Barta's bound for the XXZ model on a 13-site fragment of the square lattice

For 13 spins 1/2, H = Σ (SᵢˣSⱼˣ + SᵢʸSⱼʸ + 2 SᵢᶻSⱼᶻ) over 18 bonds: 1–2, 1–5, 2–3, 2–6, 3–4, 3–7, 4–8, 5–6, 5–9, 6–7, 6–10, 7–8, 7–11, 9–10, 9–12, 10–11, 10–13, 12–13. Bound the lowest energy E with total Sᶻ = 1/2, and the step from E to the lowest energy with Sᶻ = 3/2.

Bounds are rounded outwards (lower ones down, upper ones up) unless marked “about”, and the stars' minima are rounded down. Errors and the step's range come from the printed bounds.

Rotating the sublattice {2,4,5,7,10,12} by π about z (Marshall) makes every exchange element −1/2, so E ≥ min Hψ/ψ for any ψ > 0 on the 1716 configurations with 6 spins down. If a counts antiparallel bonds, ψ = 1 has Hψ/ψ = 9 − 1.5a. As a is at most 18 and averages 18×2×6×7/(13×12) = 126/13, −18 ≤ E ≤ −5.538.

Take ψ = tᵃ with t = 1.45. Exchanging an antiparallel bond's spins adds −½t^(the change in a) to the diagonal energy. The worst configuration at each a:
a | configurations | down spins of the worst | Hψ/ψ
18 | 1 | {2,4,5,7,10,12} | −9 − ½(2t⁻² + 4t⁻³ + 6t⁻⁴ + 4t⁻⁵ + 2t⁻⁶) ≥ −11.230
16 | 6 | {2,5,7,8,10,12} | −7 − ½(t² + t⁻¹ + 3t⁻² + 3t⁻³ + 4t⁻⁴ + 3t⁻⁵ + t⁻⁶) ≥ −10.342
15 | 12 | {1,2,4,7,10,12} | −6 − ½(t³ + 2t⁻¹ + 3t⁻² + 2t⁻³ + 6t⁻⁴ + t⁻⁵) ≥ −10.013
14 | 39 | {2,4,5,7,11,12} | −5 − ½(t⁴ + 1 + t⁻¹ + 4t⁻² + 6t⁻³ + t⁻⁴) ≥ −10.104
13 | 66 | {2,4,6,7,10,12} | −4 − ½(t⁵ + t + 2t⁻¹ + 7t⁻² + 2t⁻³) ≥ −10.613
12 | 174 | {2,4,5,6,7,12} | −3 − ½(t⁶ + 3 + 3t⁻¹ + 3t⁻² + 2t⁻³) ≥ −11.223
11 | 260 | {5,6,7,8,10,12} | −2 − ½(t⁵ + t³ + t² + t + 1 + 4t⁻² + 2t⁻³) ≥ −10.285
10 | 329 | {2,5,6,7,8,12} | −1 − ½(t⁶ + 2t² + t + 3 + 3t⁻¹) ≥ −11.010
9 | 372 | {2,4,5,6,9,10} | −½(t⁶ + t³ + 2t² + t + 2 + 2t⁻¹) ≥ −10.689
8 | 262 | {5…10} | 1 − ½(t⁵ + 3t³ + 2t² + 2) ≥ −9.881
7 | 112 | {1,2,3,4,9,12} | 2 − ½(2t⁵ + t³ + 2t² + t + 1) ≥ −9.262
6 | 59 | {1,4,5,8,9,12} | 3 − ½(2t⁵ + t⁴ + 2t³ + t²) ≥ −9.720
5 | 18 | {1,2,3,5,6,7} | 4 − ½(t⁶ + t⁴ + t³ + 2t²) ≥ −6.485
4 | 6 | {2,3,4,6,7,8} | 5 − ½(2t⁴ + 2t³) ≥ −2.470
So E ≥ −11.230. Raising t worsens the row a = 12, and lowering it a = 18. Numerically, those values of a hold 2.7% and 66% of the true state's weight.

For comparison, a star of d bonds with Sᶻ = m has its lowest level at −Δ/4 − ½√((d+1)²/4 + (Δ² − 1)m²) if |m| ≤ (d − 1)/2, where Δ = 2 is the zz coupling. Its polarized states, at Δd/4, lie higher. H is the sum of the stars of 2, 3 and 4 bonds around {2,4,5,7,10,12}, with the minima −0.5 − ½√(1.5² + 3×0.5²), −0.5 − ½√(2² + 3×1²) and −0.5 − ½√(2.5² + 3×1.5²), so E ≥ −2×1.367 − 2×1.823 − 2×2.303 = −10.986.

The eigenvector certifies −10.24975 ≤ E ≤ −10.24974. Barta's and Rayleigh's bounds, each optimized, with parameters counted after symmetry and errors relative to that upper end:
  tᵃ (1 parameter): −11.229 (9.6%) and −9.510 (7.2%)
  a factor per bond and site (16 parameters, 0.1 s): −10.513 (2.6%) and −10.036 (2.1%)
  + pairs at distance 2 (30 parameters, 0.5 s): −10.398 (1.4%) and −10.196 (0.52%)
  + all pairs (42 parameters, 0.5 s): −10.352 (1.0%) and −10.215 (0.34%)
Rayleigh's best t is about 2.018, and at its unrounded value Barta's bound is about −49.0.

With 5 spins down, such functions give [−8.599, −8.212]. So by them alone the step lies between −8.599 + 10.215 = 1.616 and −8.212 + 10.352 = 2.14. That sector's eigenvector certifies [−8.28622, −8.28621], and the two eigenvectors narrow the difference to [1.96352, 1.96354].